Barta's bound for the Heisenberg model on an 8-site fragment of the body-centred cubic lattice

For 8 spins 1/2, H = Σ Sᵢ·Sⱼ over 13 bonds: 1–2, 1–3, 1–4, 2–5, 2–6, 2–7, 3–5, 3–7, 4–6, 4–7, 5–8, 6–8, 7–8. Bound the lowest energy E with total Sᶻ = 0, and the step from E to the lowest energy with Sᶻ = 1.

Bounds are rounded outwards (lower ones down, upper ones up) unless marked “about”. Errors and the step's range come from the printed bounds.

Rotating the sublattice {1,5,6,7} by π about z (Marshall) makes every exchange element −1/2, so E ≥ min Hψ/ψ for any ψ > 0 on the 70 configurations with 4 spins down. By Lieb–Mattis the ground state has spin (4 − 4)/2 = 0, so E is its energy. If a counts antiparallel bonds, ψ = 1 has Hψ/ψ = 3.25 − a. As a is at most 13 and averages 13×2×4×4/(8×7) = 52/7, −9.75 ≤ E ≤ −4.178.

Take ψ = tᵃ with t = 1.27. Exchanging an antiparallel bond's spins adds −½t^(the change in a) to the diagonal energy. The worst configuration at each a:
a | configurations | down spins of the worst | Hψ/ψ
13 | 2 | {1,5,6,7} | −3.25 − ½(6t⁻⁴ + 6t⁻⁵ + t⁻⁶) ≥ −5.431
9 | 12 | {2,3,4,5} | −1.25 − ½(t⁴ + 2t⁻¹ + 3t⁻² + 2t⁻³ + t⁻⁴) ≥ −4.949
8 | 18 | {3,4,5,6} | −0.75 − ½(4t + 4) ≥ −5.290
7 | 20 | {1,2,5,6} | −0.25 − ½(t⁶ + 6) ≥ −5.348
6 | 12 | {1,3,4,5} | 0.25 − ½(2t³ + 2t² + 2t) ≥ −4.682
5 | 6 | {1,2,3,5} | 0.75 − ½(2t⁴ + 2t³ + t²) ≥ −4.707
So E ≥ −5.431. Raising t worsens the row a = 7, and lowering it a = 13. Numerically, those values of a hold 11% and 38% of the true state's weight.

For comparison, H is the sum of the stars of 3 and 4 bonds around {1,5,6,7}, with the minima −(3 + 2)/4 and −(4 + 2)/4, so E ≥ −3×1.25 − 1.5 = −5.25.

The eigenvector certifies −5.09709 ≤ E ≤ −5.09708. Barta's and Rayleigh's bounds, each optimized, with parameters counted after symmetry and errors relative to that upper end:
  tᵃ (1 parameter): −5.395 (5.8%) and −5.055 (0.83%)
  a factor per bond (3 parameters): −5.246 (2.9%) and −5.080 (0.34%)
  + pairs at distance 2 (4 parameters): −5.230 (2.6%) and −5.083 (0.28%)
  + all pairs (4 parameters): −5.230 (2.6%) and −5.083 (0.28%)
Rayleigh's best t is about 1.325, and at its unrounded value Barta's bound is about −6.0.

With 3 spins down, such functions give [−4.326, −4.2612]. So by them alone the singlet–triplet gap lies between −4.326 + 5.083 = 0.757 and −4.2612 + 5.23 = 0.9688. That sector's eigenvector certifies [−4.26483, −4.26482], and the two eigenvectors narrow the difference to [0.83225, 0.83227].